Bounds on the spin states of a linear σ bridge between a t₂g² ion with an empty e_g orbital and an e_g³ ion

The cluster has seven orbitals and seven electrons, with model parameters in eV:
- ion A: orbitals xz, yz, xy and z² at ε = −2, with z² raised by 1; U = 6, J = 1
- ligand L: orbital z at ε = 0; no interaction
- ion B: orbitals z² and x²−y² at ε = −8, with x²−y² raised by 1; U = 6, J = 1
Each atom has Σ εᵢnᵢ + U Σ nᵢ↑nᵢ↓, plus Kanamori's (U − 5J/2)nᵢnⱼ − 2J Sᵢ·Sⱼ + J(c†ᵢ↑c†ᵢ↓cⱼ↓cⱼ↑ + h.c.) for each pair of its orbitals. The hopping −t Σσ (c†ᵢσ cⱼσ + h.c.) has t = 0.6 for A(z²)–L(z) and B(z²)–L(z).

E(S) is this finite model's lowest energy with total spin S, measured from −11 eV, the rounded minimum without hopping. Which spin is lowest, and how much of the Hilbert space does a proof need?

Bounds are rounded outwards (lower ones down, upper ones up, after a tiny safety margin that can shift even round values). Differences and percentages come from the printed numbers, and those marked ≤ are rounded up.

Write n(s) for an atom with n electrons and spin s. The atomic multiplets used below are
- A: 2(1) at −1; 2(0) at 1; 3(3/2) at 4; 3(1/2) at 7; 4(1) at 14.586 and 17.414; 4(0) at 16.586 and 19.414
- L: 0 for any filling
- B: 2(1) at −12; 2(0) at −10; 3(1/2) at −10

Sort the states of spin S into classes by the multiplet on each atom. If a state's parts have lengths xₖ, then ⟨H⟩ ≥ Σ fₖxₖ² − 2Σ τₖₗxₖxₗ, where fₖ is class k's atomic energy and τₖₗ, for l < k, is the norm of the hopping between two classes. So this comparison matrix's lowest eigenvalue bounds E(S) from below. H also conserves the parity of the electron count in each of {A(z²), L(z), B(z²)}, A(xz), A(yz), A(xy) and B(x²−y²), so each parity sector can have its own matrix, and E(S) is at least the least of their bounds. Numerically a lowest state lies in (even, odd, odd, even, odd) for S = 1/2 and 3/2. There the matrix has 30 classes for S = 1/2 and 22 classes for S = 3/2, of which the table lists the main ones.

class | A L B | f | τ to earlier rows, S = 1/2 | τ to earlier rows, S = 3/2 | x² at the bound, S = 1/2 | true weight
1 | 2(1) 2(0) 3(1/2) | 0 | – | – | 0.976 | 0.976
2 | 2(0) 2(0) 3(1/2) | 2 | – | no such state | 0.0006 | <10⁻⁵
3 | 3(3/2) 2(0) 2(1) | 3 | – | – | 0.0007 | 0.0007
4 | 3(3/2) 1(1/2) 3(1/2) | 5 | 0.693 to 1, 0.600 to 3 | 0.693 to 1, 0.600 to 3 | 0.019 | 0.019
5 | 3(3/2) 2(0) 2(0) | 5 | no such state | 0.600 to 4 | – | –
6 | 3(1/2) 2(0) 2(1) | 6 | – | – | 0.00004 | <10⁻⁵
7 | 3(1/2) 1(1/2) 3(1/2) | 8 | 0.490 to 1, 0.849 to 2, 0.600 to 6 | 0.490 to 1, 0.600 to 6 | 0.004 | 0.004
8 | 3(1/2) 2(0) 2(0) | 8 | 0.600 to 7 | no such state | 0.00002 | 0.00002
9 | 4(1) 1(1/2) 2(1) | 13.586 | 0.230 to 3, 0.230 to 6 | 0.230 to 3, 0.230 to 6 | <10⁻⁵ | <10⁻⁵
10 | 4(1) 0(0) 3(1/2) | 15.586 | 0.265 to 4, 0.187 to 7, 0.735 to 9 | 0.265 to 4, 0.187 to 7, 0.735 to 9 | 0.00001 | <10⁻⁵
11 | 4(1) 1(1/2) 2(1) | 16.414 | 0.554 to 3, 0.554 to 6 | 0.554 to 3, 0.554 to 6 | <10⁻⁵ | <10⁻⁵
12 | 4(0) 0(0) 3(1/2) | 17.586 | 0.325 to 7 | no such state | <10⁻⁵ | <10⁻⁵
13 | 4(1) 0(0) 3(1/2) | 18.414 | 0.640 to 4, 0.453 to 7, 0.735 to 11 | 0.640 to 4, 0.453 to 7, 0.735 to 11 | 0.00004 | 0.00004
14 | 4(0) 0(0) 3(1/2) | 20.414 | 0.784 to 7 | no such state | <10⁻⁵ | <10⁻⁵
the rest | … | … | … | … | <0.0001 | <0.0001

With their entries unrounded, the whole matrices' lowest eigenvalues are at least −0.12807 and −0.12781. Next, keep all states below a cut in f. Alone they give an upper bound. Keeping their coupling to the rest, whose own block is replaced by floors from its comparison matrix, gives a lower bound. For S = 1/2 the cuts keep 3, 18, 47, 184 and 279 of 784 states. The last row is a verified diagonalization, and the others took 5.0 s in all.

method | E(1/2) | E(3/2)
classes by charge alone | ≥ −0.25047 | ≥ −0.25025
classes by multiplet | ≥ −0.12880 | ≥ −0.12827
classes by multiplet and parity | ≥ −0.12807 | ≥ −0.12781
cut at 1 eV | [−0.129, 0.001] | [−0.128, 0.001]
cut at 3 eV | [−0.129, 0.001] | [−0.128, 0.001]
cut at 6 eV | [−0.12795, −0.09638] | [−0.12768, −0.09606]
cut at 10 eV | [−0.12641, −0.12551] | [−0.12613, −0.12524]
cut at 16 eV | [−0.12641, −0.12566] | [−0.12613, −0.12538]
all states | [−0.126401, −0.126400] | [−0.126120, −0.126119]

For S = 1/2 the multiplet bound in the sector shown misses the last row's upper end by 0.00167 eV, or 1.3% of |E(1/2)|, which measures the gain from hopping. Making the true state's couplings between classes all negative changes nothing, so the slack comes from its parts not attaining the norms and floors. The ground state is a doublet, as the same diagonalization puts the spins not shown at or above 1.758 eV, and the quartet is 0.280 to 0.282 meV higher. Given its upper bound, the rows down to the cut at 10 eV already exclude the other spin shown.

With every hopping scaled, the bound by multiplet and parity and a Lanczos vector give these brackets.

factor | E(1/2) | E(3/2) | width/|E(1/2)|
0.25 | [−0.00789, −0.00787] | [−0.00789, −0.00787] | ≤0.26%
0.5 | [−0.03164, −0.03152] | [−0.03162, −0.03151] | 0.38%
1.5 | [−0.2933, −0.2850] | [−0.2921, −0.2837] | 2.9%
2 | [−0.532, −0.507] | [−0.529, −0.503] | 4.9%